Bounds on the lowest ²Σu⁺ and ⁴Σu⁺ levels of CH₂⁵⁺ (line, R = 0.6 bohr)

Three electrons move in the continuum around fixed nuclei: H(1), C and H(2) lie on a line in that order, with spacing R, where R = 0.6. In atomic units Ĥ = h₁ + h₂ + h₃ + 1/r₁₂ + 1/r₁₃ + 1/r₂₃, with h = −∇²/2 − 1/r_H(1) − 6/r_C − 1/r_H(2). Energies omit the nuclear repulsion, 2·6/0.6 + 1/1.2 ≈ 20.833. The point group is D∞h, of whose rotations about the z axis only multiples of 45° are used to sort the states. In each of the sectors ²Σu⁺ (transforming like z) and ⁴Σu⁺, the levels are E₀ ≤ E₁ ≤ …, with each multiplet counted once. Enclose E₀.

Bounds are rounded outwards (lower ones and ρ down, upper ones up). Percentage gaps come from the printed numbers.

The simplest bound unites the centres. With the hydrogen-like g_A = −∇²/2 − 8/r_A, h = (1/8)g_H(1) + (3/4)g_C + (1/8)g_H(2), so dropping the repulsion and filling each g's shells gives at least −72 for doublets (1s² 2s) and −48 for quartets (1s 2s 2p). The states of h below −1.7 are counted by the eigenvalues above 1 of its Birman–Schwinger kernel. Expanding that in 1950 Sturmians, with a bound on the rest, shows that eigenvalue number 31 is at most 0.883, so there are only 30: 6×σg + 4×σu + 4×πu + 2×πg + 2×δg + δu + φu. Gaussian orbitals |i⟩ approximate those, and 2×πu + 3×σg + 2×σu + πg + δg more allow for correlation. Bounds on their residuals prove h ≥ Σ eᵢ|i⟩⟨i| − 1.7(1 − P), where P projects on all 43. These are the main ones used below, with their radius about the centre of charge, their mean inverse distance from each kind of centre (which shows where they sit) and their e:

orbital | √⟨r²⟩ | ⟨1/r_H(1)⟩ | ⟨1/r_C⟩ | e
1σg | 0.288 | 1.67 | 6.01 | −21.332
1σu | 0.747 | 1.84 | 1.75 | −7.895
2σg | 0.937 | 1.32 | 1.78 | −6.889
1πu | 0.797 | 1.21 | 1.68 | −6.843
3σg | 1.3 | 1.09 | 0.95 | −3.827
1πg | 1.4 | 0.88 | 0.87 | −3.556
2σu | 1.7 | 0.80 | 0.82 | −3.460
1δg | 1.5 | 0.74 | 0.83 | −3.370
4σg | 2.0 | 0.66 | 0.82 | −3.200
3σu | 2.3 | 0.55 | 0.52 | −2.048
4σu | 3.1 | 0.46 | 0.47 | −1.951

Without repulsion a configuration has its bare energy, the sum of its e. Bazley's projection restores part of the repulsion: by Cauchy–Schwarz, 1/r₁₂ is at least the operator that is (Q r₁₂ Q)⁻¹ on a set Q of orbital pairs and 0 elsewhere. One use of it is to split Ĥ into pairs, as half the sum of hᵢ + hⱼ + 2/rᵢⱼ. Each term is then above −26.368 (³Σu⁺) as a triplet and −36.154 (¹Σg⁺) as a singlet. That gives (3/4)(−26.368 − 36.154) ≥ −46.892 for doublets, which have on average 3/2 pairs of each kind, and (3/2)(−26.368) ≥ −39.552 for quartets, whose three pairs are all triplets. With the three projected repulsions kept together, a state with an electron outside P is only known to lie above the other two electrons' bound plus that electron's −1.7. That is a ceiling on the bounds, at −39.313 − 1.7 = −41.013 for doublets and −27.753 − 1.7 = −29.453 for quartets. With all pairs in Q, the sectors with the lowest bounds are:

sector | lowest configuration | bare | configurations | E₀ ≥
²Σu⁺ | (1σg)² 1σu | −21.332 − 21.332 − 7.895 = −50.559 | 1454 | −44.280
²Σg⁺ | (1σg)² 2σg | −21.332 − 21.332 − 6.889 = −49.553 | 1536 | −43.736
²Πu | (1σg)² 1πu | −21.332 − 21.332 − 6.843 = −49.507 | 2267 | −43.389
²Πg | (1σg)² 1πg | −21.332 − 21.332 − 3.556 = −46.220 | 2115 | −41.348
²Δg | (1σg)² 1δg | −21.332 − 21.332 − 3.370 = −46.034 | 1712 | −41.244
⁴Σu⁺ | 1σg 1σu 2σg | −21.332 − 7.895 − 6.889 = −36.116 | 638 | −32.598
⁴Πg | 1σg 1σu 1πu | −21.332 − 7.895 − 6.843 = −36.070 | 1020 | −32.174
⁴Πu | 1σg 2σg 1πu | −21.332 − 6.889 − 6.843 = −35.064 | 1050 | −31.604
⁴Σg⁻ | 1σg (1πu)² | −21.332 − 6.843 − 6.843 = −35.018 | 534 | −31.222
⁴Σg⁺ | 1σg 1σu 2σu | −21.332 − 7.895 − 3.460 = −32.687 | 627 | −29.931

The next bare energies in ²Σu⁺ are (1σg)² 2σu at −46.124, (1σg)² 3σu at −44.712 and (1σg)² 4σu at −44.615. The next bare energies in ⁴Σu⁺ are 1σg 1σu 3σg at −33.054, 1σg 1σu 4σg at −32.427 and 1σg 1πu 1πg at −31.731. With Q limited to pairs of the lowest orbitals (40 s in all), the ceiling and the first two levels' bounds are:

orbitals | ²Σu⁺ ceiling | E₀ ≥ | E₁ ≥ | ⁴Σu⁺ ceiling | E₀ ≥ | E₁ ≥
2 | −41.606 | −45.146 | −43.367 | −29.922 | −34.818 | −31.756
3 | −41.501 | −45.022 | −43.262 | −29.876 | −32.926 | −31.740
5 | −41.494 | −45.015 | −43.255 | −29.612 | −32.926 | −31.740
8 | −41.494 | −45.005 | −43.255 | −29.609 | −32.916 | −31.110
13 | −41.487 | −44.937 | −41.959 | −29.569 | −32.865 | −31.070
18 | −41.462 | −44.910 | −41.930 | −29.567 | −32.828 | −30.205
30 | −41.449 | −44.878 | −41.899 | −29.555 | −32.803 | −30.191
35 | −41.343 | −44.690 | −41.745 | −29.504 | −32.696 | −30.112
43 | −41.013 | −44.280 | −41.389 | −29.453 | −32.598 | −30.049

For a normalized ψ of K symmetrized correlated Gaussians, λ = ⟨Ĥ⟩ is an upper bound and r = (Ĥ − λ)ψ is the residual. If λ < ρ ≤ E₁, then (Ĥ − E₀)(Ĥ − ρ) ≥ 0, which gives Temple's E₀ ≥ λ − ‖r‖²/(ρ − λ). Even with half its kinetic energy, h is certified to stay above −41. So with T the electrons' kinetic energy and any s > 0, Ĥ + c ≥ (T + s)/2 for c = 123 + s/2. Dividing the product by Ĥ + c discounts the residual's short wavelengths, and gives the weighted bound E₀ ≥ λ − μ(ρ + c)/(ρ − λ) for a certified μ ≥ 2⟨r|(T + s)⁻¹|r⟩. Both norms are rounded up far enough to cover the rounding of λ.

²Σu⁺ has ρ = −41.39, s = 50 and c = 148:

K | λ | ‖r‖² | μ | Temple's bound | weighted bound | seconds
2 | −42.937 | 631 | 1.54 | −450.9 | −149.065 | 0.1
4 | −43.572 | 436 | 0.621 | −243.4 | −73.914 | 0.3
8 | −43.862 | 233 | 0.187 | −138.2 | −51.927 | 0.6
16 | −43.946 | 152 | 0.0586 | −103.5 | −46.391 | 1.8
32 | −43.975 | 90.1 | 0.0166 | −78.9 | −44.660 | 5.9
64 | −43.982 | 43.0 | 0.00309 | −60.6 | −44.110 | 21
128 | −43.9838 | 20.9 | 0.000546 | −52.05 | −44.0063 | 81

In the last row ρ − λ = 2.5938, so the weighted bound subtracts 0.000546·106.61/2.5938 ≤ 0.0225.

⁴Σu⁺ has ρ = −30.05, s = 50 and c = 148:

K | λ | ‖r‖² | μ | Temple's bound | weighted bound | seconds
2 | −31.797 | 409 | 1.08 | −266.0 | −104.715 | 0.1
4 | −32.280 | 278 | 0.338 | −157.0 | −50.158 | 0.3
8 | −32.472 | 190 | 0.133 | −111.0 | −38.950 | 0.7
16 | −32.538 | 81.5 | 0.0373 | −65.3 | −34.307 | 2.1
32 | −32.559 | 58.6 | 0.00966 | −56.0 | −33.014 | 5.8
64 | −32.5635 | 23.6 | 0.00170 | −41.96 | −32.6433 | 22
128 | −32.5642 | 14.6 | 0.000307 | −38.38 | −32.5787 | 87

In the last row ρ − λ = 2.5142, so the weighted bound subtracts 0.000307·117.95/2.5142 ≤ 0.0145.

Here are the lower bounds together. In brackets is each one's gap to the best upper bound, relative to the ionization energy (the ion's ground energy, from a separate trial function, less this level's upper bound: −39.061 + 43.983 = 4.922 for ²Σu⁺) and the mean electron repulsion (3.372 for ⁴Σu⁺).

method | ²Σu⁺ | ⁴Σu⁺
united centres | −72 (569%) | −48 (458%)
bare | −50.559 (134%) | −36.116 (105%)
pairs | −46.892 (59%) | −39.552 (207%)
Bazley, 43 orbitals | −44.280 (6.0%) | −32.598 (1.0%)
Temple | −52.05 (164%) | −38.38 (172%)
weighted | −44.0063 (0.46%) | −32.5787 (0.43%)
E₀ ∈ | [−44.0063, −43.9838] | [−32.5787, −32.5642]

⁴Σu⁺ − ²Σu⁺ is in [11.4051, 11.4421], and the first row whose bound on ⁴Σu⁺ proves that order is "bare". Adding at least 20.833 for the centres puts ²Σu⁺ above −23.174, at least 9.673 above separated ground-state C⁴⁺ + H + H⁺ (at most −(6 − 5/16)² − 1/2 ≤ −32.847, by a screened 1s² trial function). Adding at least 20.833 for the centres puts ⁴Σu⁺ above −11.746, at least 7.254 above separated ground-state C⁵⁺ + H + H (−18 − 1/2 − 1/2 = −19). The lowest doublet is ²Σu⁺, as the same methods give ²Σg⁺ ≥ −43.736, ²Πu ≥ −43.389, ²Πg ≥ −41.348 and at least −41.244 in every other sector. The lowest quartet is ⁴Σu⁺, as the same methods give ⁴Πg ≥ −32.174, ⁴Πu ≥ −31.604, ⁴Σg⁻ ≥ −31.222 and at least −29.931 in every other sector. The last trial functions have these means, which are not bounds (Σ runs over the electrons or their pairs, and equivalent centres are averaged):

state | kinetic energy | r₁₂ | Σ1/rᵢⱼ | Σ1/r_H(1) | Σ1/r_C
²Σu⁺ | 36.664 | 0.724 | 6.163 | 4.995 | 12.804
⁴Σu⁺ | 27.947 | 1.10 | 3.372 | 4.627 | 9.105